Consistent marginals for the spin-(3/2, ½) XYZ chain with rhombic anisotropy

Each cell n ∈ ℤ has spins aₙ and bₙ of lengths 3/2 and ½ (ħ = 1), and

H = Σₙ [−aˣₙbˣₙ − bˣₙaˣₙ₊₁ − 0.25 (aʸₙbʸₙ + bʸₙaʸₙ₊₁) − 2 (aᶻₙbᶻₙ + bᶻₙaᶻₙ₊₁) − [(aˣₙ)² − (aʸₙ)²]].

Bound the ground-state energy per cell, e, by requiring a cluster's density matrix to look translation invariant.

Gaps and percentages come from the printed, rounded numbers, unless stated otherwise.

On the consecutive sites a₁, b₁, a₂, b₂ (written a₁…b₂), sharing each term equally among its copies gives

K = −(1/2) [aˣ₁bˣ₁ + aˣ₂bˣ₂ + (aˣ₁)² − (aʸ₁)² + (aˣ₂)² − (aʸ₂)²] − bˣ₁aˣ₂ − (1/8) (aʸ₁bʸ₁ + aʸ₂bʸ₂) − (1/4) bʸ₁aʸ₂ − aᶻ₁bᶻ₁ − aᶻ₂bᶻ₂ − 2 bᶻ₁aᶻ₂,

whose translates add up to H. The sectors of K begin at −3.95462 for even parity of the number of steps down from all spins up and −3.644 for odd. So e ≥ −3.9547 (bounds are verified and rounded outwards). Averaged over translations, the true state has the same reduced density matrix (marginal) on a₁b₁ and a₂b₂, and minimizing ⟨K⟩ under that condition raises the bound to −3.8771. To see what matters, each row below requires one more operator to have the same mean on all its copies in the cluster. Each was picked for its gain and simplicity, from up to 13 tried at that step. Any last rows that gained almost nothing are left out.

operator | copies' means in the previous optimal density matrix | e ≥ | part of the full gain so far
(aˣₙ)² − (aʸₙ)² | 1.59, 1.14 | −3.8866 | 88%
aʸₙbʸₙ | −0.099, −0.119 | −3.8781 | 99%

The multipliers of these conditions add terms that cancel between translates. Rounded, they give the certificate

K′ = −0.5 aˣ₁bˣ₁ − 0.5 aˣ₂bˣ₂ − bˣ₁aˣ₂ + 0.75 aʸ₁bʸ₁ − aʸ₂bʸ₂ − 0.25 bʸ₁aʸ₂ − aᶻ₁bᶻ₁ − aᶻ₂bᶻ₂ − 2 bᶻ₁aᶻ₂ − 0.25 [(aˣ₁)² − (aʸ₁)²] − 0.75 [(aˣ₂)² − (aʸ₂)²].

The sectors of K′ begin at −3.87874 for even parity and −3.644 for odd. So e ≥ −3.8788. The last row's −3.8781 uses the multipliers before rounding, and the full −3.8771 uses all the conditions, in separate certificates.

On a₁…a₃, equal shares give −3.8515, and equal marginals on a₁b₁a₂ and a₂b₂a₃ give −3.8084.

operator | copies' means in the previous optimal density matrix | e ≥ | part of the full gain so far | lost if only this row is dropped (from unrounded values)
(aˣₙ)² − (aʸₙ)² | 1.44, 1.10, 1.44 | −3.8225 | 67% | 73%
(aᶻₙ)³bᶻₙ | 1.26, 1.17 | −3.8174 | 79% | 9%
bᶻₙaᶻₙ₊₁ | 0.495, 0.533 | −3.8103 | 96% | 19%
bˣₙaˣₙ₊₁ | 0.231, 0.257 | −3.8094 | 98% | 2%

Rounded, the multipliers of these conditions give

K″ = −0.5 aˣ₁bˣ₁ − 0.5 aˣ₂bˣ₂ − 0.56 bˣ₁aˣ₂ − 0.44 bˣ₂aˣ₃ − 0.125 aʸ₁bʸ₁ − 0.125 aʸ₂bʸ₂ − 0.125 bʸ₁aʸ₂ − 0.125 bʸ₂aʸ₃ − aᶻ₁bᶻ₁ − aᶻ₂bᶻ₂ − 1.42 bᶻ₁aᶻ₂ − 0.58 bᶻ₂aᶻ₃ − 0.18 [(aˣ₁)² − (aʸ₁)²] − 0.7 [(aˣ₂)² − (aʸ₂)²] − 0.12 [(aˣ₃)² − (aʸ₃)²] + 0.12 (aᶻ₁)³bᶻ₁ − 0.12 (aᶻ₂)³bᶻ₂.

The sectors of K″ begin at −3.8095 for even parity and −3.8095 for odd. So e ≥ −3.8095. The last row's −3.8094 uses the multipliers before rounding, and the full −3.8084 uses all the conditions, in separate certificates.

Matrix-product states of bond dimension χ give e ≤ −3.769 (χ = 2) and −3.781 (χ = 4 to 32). The best product state found has −3.646, so the correlation energy is about 0.135. The table's three lower bounds impose no condition, equal means for the terms of H, and equal marginals. The gap from the third to −3.781 is given relative to the correlation energy.

best cluster tried of each length | states | no condition | terms of H | marginals | gap | time
a₁b₁a₂ | 32 | −3.883 | −3.883 | −3.883 | 76% | 0.03 s
a₁…b₂ | 64 | −3.9547 | −3.8771 | −3.8771 | 71% | 0.05 s
a₁…a₃ | 256 | −3.8515 | −3.809 | −3.8084 | 20% | 0.5 s
a₁…b₃ | 512 | −3.875 | −3.809 | −3.8084 | 20% | 3 s

Hence −3.8084 ≤ e ≤ −3.781. The lower bound comes from the marginals on a₁…b₃, by a separate certificate that is not printed. On a₁…b₃, operators outside H close 2% of the gap left at −3.809.

uncertified mean | optimum on 4 spins | on 6 | trial state
aˣₙbˣₙ | 0.304 | 0.238 | 0.176
bˣₙaˣₙ₊₁ | 0.304 | 0.238 | 0.176
aʸₙbʸₙ | −0.102 | −0.081 | −0.065
bʸₙaʸₙ₊₁ | −0.102 | −0.081 | −0.065
aᶻₙbᶻₙ | 0.492 | 0.518 | 0.554
bᶻₙaᶻₙ₊₁ | 0.492 | 0.518 | 0.554
(aˣₙ)² − (aʸₙ)² | 1.354 | 1.301 | 1.247

The optimum has entropy under 0.01 bits on a₁…b₂ but 1.28 on a₁b₁, a drop that no translation-invariant state can have. On a₁…b₃ the drop is 1.3 bits.

With coefficient g on O = (aˣₙ)² − (aʸₙ)², equal marginals within a₁…a₃ and freshly optimized trial states with χ ≤ 16 give:

g | e ≥ | e ≤ | product state | gap | ⟨O⟩ at the optimum | in the trial state
−0.25 | −3.10400 | −3.10302 | −3.04634 | 1.7% | 0.461 | 0.453
−0.5 | −3.2650 | −3.2600 | −3.1794 | 6.2% | 0.817 | 0.792
−1 | −3.8084 | −3.781 | −3.646 | 20% | 1.301 | 1.247
−1.5 | −4.521 | −4.469 | −4.279 | 27% | 1.516 | 1.475
−2 | −5.305 | −5.238 | −5.000 | 28% | 1.607 | 1.590